Delsarte–Yudin bounds for 30 pure states on ℂP² with the double-Gaussian potential exp(−2.5r²) − 0.5 exp(−7.5r²)

N = 30 pure states of a system with 3 levels act as classical particles. Unit vectors x and y have the distance r = √(1 − |⟨x,y⟩|²). The energy E sums exp(−2.5r²) − 0.5 exp(−7.5r²) over all 435 pairs, and E₀ is its minimum. Particles may coincide.

Bounds are rounded outwards (lower ones down, upper ones up). Gaps and the slack on the trial come from the printed bounds.

Write exp(−2.5r²) − 0.5 exp(−7.5r²) as f(t), with t = |⟨x,y⟩|². The zonal polynomials of ℂP² are P₁ = (3t − 1)/2, P₂ = (10t² − 8t + 1)/3, P₃ = (35t³ − 45t² + 15t − 1)/4, P₄ = (126t⁴ − 224t³ + 126t² − 24t + 1)/5, P₅ = (462t⁵ − 1050t⁴ + 840t³ − 280t² + 35t − 1)/6, … By the addition theorem, each structure factor S_k = 1 + (1/15) Σ_pairs P_k(t) is a sum of squares. For h = Σ c_k P_k,
E = 450 c₀ − 15 h(1) + Σ_pairs (f − h) + 15 Σ_(k≥1) c_k S_k,
so E₀ ≥ 450 c₀ − 15 h(1) if h ≤ f and c₁, c₂, … ≥ 0. Numerically f = 0.210 + 0.337 P₁ + 0.111 P₂ − 0.0439 P₃ − 0.0603 P₄ − 0.0343 P₅ − 0.0139 P₆ + … The negative P₃ term rules out h = f.

Linear programs find h, and interval arithmetic proves h ≤ f. The dual optimum (uncertified) gives a particle w partners at each contact point t, and its first negative S_k shows the least degree worth trying next.
degree | t (w) with w ≥ 0.01 | f(t) | lower bound | next S_k ≤ −0.002 (k ≤ 20) | seconds
1 | 0.31 (29) | 0.175 | 76.33 | S₂ = −4.0 | 0.02
2 | 0.25 (26.7), 1 (2.3) | 0.152, 0.5 | 78.120 | – | 0.02

The best of 300 descents puts the particles on 9 sites, to within r = 0.02: 3 sites holding 4 and 6 sites holding 3. Pairs of sites lie at t = 0.210 (×3), 0.238 (×12), 0.253 (×6), 0.256 (×6), 0.272 (×6), 0.283 (×3). Its S_k start 0.0099, 0.15, 6.6, 2.7, 2.3, 4.7. Its verified energy gives 78.120 ≤ E₀ ≤ 78.294. Random positions average 91.51, so the correlation energy (the amount that the upper bound saves) is 13.22. Relative to the correlation energy, the gap is 15% at degree 1 and 1.3% at 2.

A short certificate is exactly
h = 0.19026 + 0.2718 P₁ + 0.0379 P₂,
with h ≤ f proved on 10 subintervals. It has h(1) = 0.49996 against f(1) = 0.5, so E₀ ≥ 78.117. Its slack on the trial is 0.177. From unrounded values, the S_k supply 72.3% of that, including S₁ (23.0%) and S₂ (49.3%). The table shares out the rest, assigning the trial's pairs to the nearest local minimum of f − h.
t | P₁, P₂ | f | h | pairs | share of slack
0.25 | −0.125, −0.125 | 0.15155 | 0.15155 | 399 | 26.9%
1 | 1, 1 | 0.50000 | 0.49996 | 36 | 0.8%

The same h gives E₀ ≥ 0.09513N² − 0.24998N for every N.
N | lower | trial's sites × occupancy | upper
28 | 67.5824 | 1×4 + 8×3 | 67.6664
29 | 72.754 | 2×4 + 7×3 | 72.897
30 | 78.117 | 3×4 + 6×3 | 78.294
31 | 83.670 | 4×4 + 5×3 | 83.863
32 | 89.413 | 5×4 + 4×3 | 89.601

Must particles come close? If all pairs have r ≥ r₀, h ≤ f is only needed there, and degree 20 gives E ≥ 78.145 for r₀ = 0.02, E ≥ 78.277 for r₀ = 0.05 and E ≥ 78.732 for r₀ = 0.1. The last exceeds the upper bound, so every ground state has a pair with r < 0.1.